Delsarte–Yudin bounds for 6 particles on a circle with the dome-shaped repulsion max(0, 1 − (r/1.7)²)²

N = 6 classical particles lie on the unit circle in ℝ², and r is the chord between two. The energy E sums max(0, 1 − (r/1.7)²)² over all 15 pairs, and E₀ is its minimum. Particles may coincide.

Bounds are rounded outwards (lower ones down, upper ones up). Gaps and the slack on the trial come from the printed bounds.

Write max(0, 1 − (r/1.7)²)² as f(t), with t = x·y = 1 − r²/2. For a pair at the angle θ put P_k(t) = cos kθ. By the addition theorem, each structure factor S_k = 1 + (1/3) Σ_pairs P_k(t) is a sum of squares. For h = Σ c_k P_k,
E = 18 c₀ − 3 h(1) + Σ_pairs (f − h) + 3 Σ_(k≥1) c_k S_k,
so E₀ ≥ 18 c₀ − 3 h(1) if h ≤ f and c₁, c₂, … ≥ 0. Numerically f = 0.307 + 0.476 P₁ + 0.201 P₂ + 0.0234 P₃ − 0.0104 P₄ + 0.00195 P₅ + 0.00152 P₆ + … The negative P₄ term rules out h = f.

Linear programs find h, and interval arithmetic proves h ≤ f. The dual optimum (uncertified) gives a particle w partners at each contact point t, and its first negative S_k shows the least degree worth trying next.
degree | t (w) with w ≥ 0.01 | f(t) | lower bound | next S_k ≤ −0.002 (k ≤ 30) | seconds
1 | −0.2 (5) | 0.029 | 0.43 | S₂ = −3.6 | 0.02
2 | −1 (1.8), 0.25 (3.2) | 0, 0.231 | 2.220 | S₃ = −3.0 | 0.02
3 | −1 (1.5), 0 (3), 1 (0.5) | 0, 0.095, 1 | 2.353 | – | 0.03

The best of 300 descents has, numerically, the same distances around every particle. Its pairs lie at t = −1 (×3), −1/2 (×6), 1/2 (×6), where f = 0, 0, 0.4277. Its S_k start 0, 0, 0, 0, 0, 6.0. Its verified energy gives 2.353 ≤ E₀ ≤ 2.567. Random positions average 4.610, so the correlation energy (the amount that the upper bound saves) is 2.043. Relative to the correlation energy, the gap is 105% at degree 1, 17% at 2 and 10% at 3.

A short certificate is exactly
h = 0.2969 + 0.482 P₁ + 0.203 P₂ + 0.018 P₃,
with h ≤ f proved on 10 subintervals. It has h(1) = 0.9999 against f(1) = 1, so E₀ ≥ 2.344. Its slack on the trial is 0.223. From unrounded values, the S_k supply under 0.1% of that. The table shares out the rest, assigning the trial's pairs to the nearest local minimum of f − h.
t | P₁, P₂, P₃ | f | h | pairs | share of slack
−1 | −1, 1, −1 | 0 | −0.0001 | 9 | 74.9%
0.012 | 0.012, −1, −0.036 | 0.1000 | 0.0991 | 6 | 25.1%
1 | 1, 1, 1 | 1.0000 | 0.9999 | 0 | 0%

The same h gives E₀ ≥ 0.14845N² − 0.49995N for every N.
N | lower | trial's sites × occupancy | upper
4 | 0.37540 | 4×1 | 0.37936
5 | 1.211 | 5×1 | 1.362
6 | 2.344 | 6×1 | 2.567
7 | 3.774 | 7×1 | 3.994
8 | 5.5012 | 4×2 | 5.5175